Ground-state bootstrap of three planar rotors with cosine coupling

The angles φⱼ have period 2π, and nⱼ = −i ∂/∂φⱼ has no cut-off. H = n₁² + 0.5n₂² + n₃² + V, with
  V = −cos 2φ₁ + cos(φ₁ − φ₂) − cos 2φ₂ + 4 cos(φ₂ − φ₃) − cos 2φ₃.
Bound the ground energy E₀ on both sides.

Bounds are rounded outwards (lower ones down, upper ones up). Gaps and growth factors come from the printed numbers.

The ground state is invariant under (φ₁, φ₂, φ₃) → (−φ₁, −φ₂, −φ₃) and (φ₁, φ₂, φ₃) → (φ₁ + π, φ₂ + π, φ₃ + π). For an angle θ, write i[H, θ] = 2κm with [θ, m] = i, and V′ = i[m, V]. The stationarity of m sin tθ is the recursion 2κt⟨m cos tθ m⟩ = ⟨V′ sin tθ⟩ − ½κt³⟨cos tθ⟩. For instance, at t = 1:
  θ = 2φ₁: κ = 4, m = 0.5n₁, V′ = sin 2φ₁ − 0.5 sin(φ₁ − φ₂)
    ⟨m cos θ m⟩ = (2 − 8⟨cos 2φ₁⟩ − ⟨cos(φ₁ + φ₂)⟩ − 2⟨cos 4φ₁⟩ + ⟨cos(3φ₁ − φ₂)⟩)/32
  θ = φ₁ − φ₂: κ = 1.5, m = (2n₁ − n₂)/3, V′ = (4 sin 2φ₁ − 3 sin(φ₁ − φ₂) − 2 sin 2φ₂ + 4 sin(φ₂ − φ₃))/3
    ⟨m cos θ m⟩ = (−6 + 12⟨cos(φ₁ + φ₂)⟩ − 8⟨cos(φ₁ − φ₃)⟩ − 9⟨cos(φ₁ − φ₂)⟩ − 8⟨cos(3φ₁ − φ₂)⟩ + 6⟨cos(2φ₁ − 2φ₂)⟩ + 8⟨cos(φ₁ − 2φ₂ + φ₃)⟩ − 4⟨cos(φ₁ − 3φ₂)⟩)/36
  θ = 2φ₂: κ = 2, m = 0.5n₂, V′ = 0.5 sin(φ₁ − φ₂) + sin 2φ₂ − 2 sin(φ₂ − φ₃)
    ⟨m cos θ m⟩ = (2 − ⟨cos(φ₁ + φ₂)⟩ − 4⟨cos 2φ₂⟩ − 4⟨cos(φ₂ + φ₃)⟩ + ⟨cos(φ₁ − 3φ₂)⟩ − 2⟨cos 4φ₂⟩ + 4⟨cos(3φ₂ − φ₃)⟩)/16

For a real periodic F, H is the local energy ε = (H exp F)/exp F plus a positive form in the operators ∂ⱼ − ∂ⱼF. Take
  F = 0.2 cos 2φ₁ − 0.2 cos(φ₁ − φ₂) + 0.4 cos 2φ₂ − 0.7 cos(φ₂ − φ₃) + 0.2 cos 2φ₃
  ∂₁F = −0.4 sin 2φ₁ + 0.2 sin(φ₁ − φ₂)
  ∂₂F = −0.2 sin(φ₁ − φ₂) − 0.8 sin 2φ₂ + 0.7 sin(φ₂ − φ₃)
  ∂₃F = −0.7 sin(φ₂ − φ₃) − 0.4 sin 2φ₃
  ε = −0.7175 − 0.2 cos 2φ₁ + 0.16 cos(φ₁ + φ₂) − 0.07 cos(φ₁ − φ₃) + 0.7 cos(φ₁ − φ₂) − 0.2 cos 2φ₂ + 0.56 cos(φ₂ + φ₃) + 2.95 cos(φ₂ − φ₃) − 0.2 cos 2φ₃ + 0.08 cos 4φ₁ − 0.08 cos(3φ₁ − φ₂) + 0.03 cos(2φ₁ − 2φ₂) + 0.07 cos(φ₁ − 2φ₂ + φ₃) − 0.08 cos(φ₁ − 3φ₂) + 0.16 cos 4φ₂ − 0.28 cos(3φ₂ − φ₃) + 0.3675 cos(2φ₂ − 2φ₃) − 0.28 cos(φ₂ − 3φ₃) + 0.08 cos 4φ₃
A sum of squares proves ε ≥ −4.53, so E₀ ≥ −4.53.

At level L, an operator O combines products of up to L of V's exponentials, and of up to L − 1 with one nⱼ. Every state has ⟨O†O⟩ ≥ 0, and the ground state is stationary and has ⟨O†[H, O]⟩ ≥ 0 too. The least and greatest ⟨H⟩ that they allow bound E₀, by exactly checked semidefinite duals. The gap is from the lower bound to the best trial energy, relative to the energy gained from V, −E₀ ≈ 3.63.

L | operators | lower, from ⟨O†O⟩ alone | lower | upper | gap | seconds
1 | 14 | −4.11 | −4.01 | none | 0.10 | 0.1
2 | 86 | −3.657 | −3.641 | −1.65 | 0.0033 | 30

Trial states give E₀ ≤ −3.48 (a product state) and E₀ ≤ −3.629 (all |nⱼ| ≤ 9). With constraints left out at level 2:

restriction | lower | distance from the best trial energy grows by
only multiples of one term's angle | −3.661 | ×2.7
no new operator uses φ₁ − φ₂ | −3.672 | ×3.6
no new operator uses 2φ₃ | −3.651 | ×1.8

The constraints bound other means too. The last two columns are uncertified.

mean of | certified at level 2, with ⟨H⟩ ≤ the trial energy | an optimum of ⟨O†O⟩ ≥ 0 at level 1 | product state
cos(φ₁ − φ₂) | [−0.716, −0.644] | −0.68 | −0.68
cos(φ₂ − φ₃) | [−0.8147, −0.8063] | −0.81 | −0.78
cos 2φ₁ | [0.359, 0.395] | 0.47 | 0.39
cos 2φ₂ | [0.598, 0.633] | 0.59 | 0.68

Second-order perturbation theory gives −6.17, which is provably too low. The harmonic approximation min V + ½Σω, with min V ≈ −8 and ω ≈ 2.35, 3.21, 4.38, gives −3.03, which is provably too high.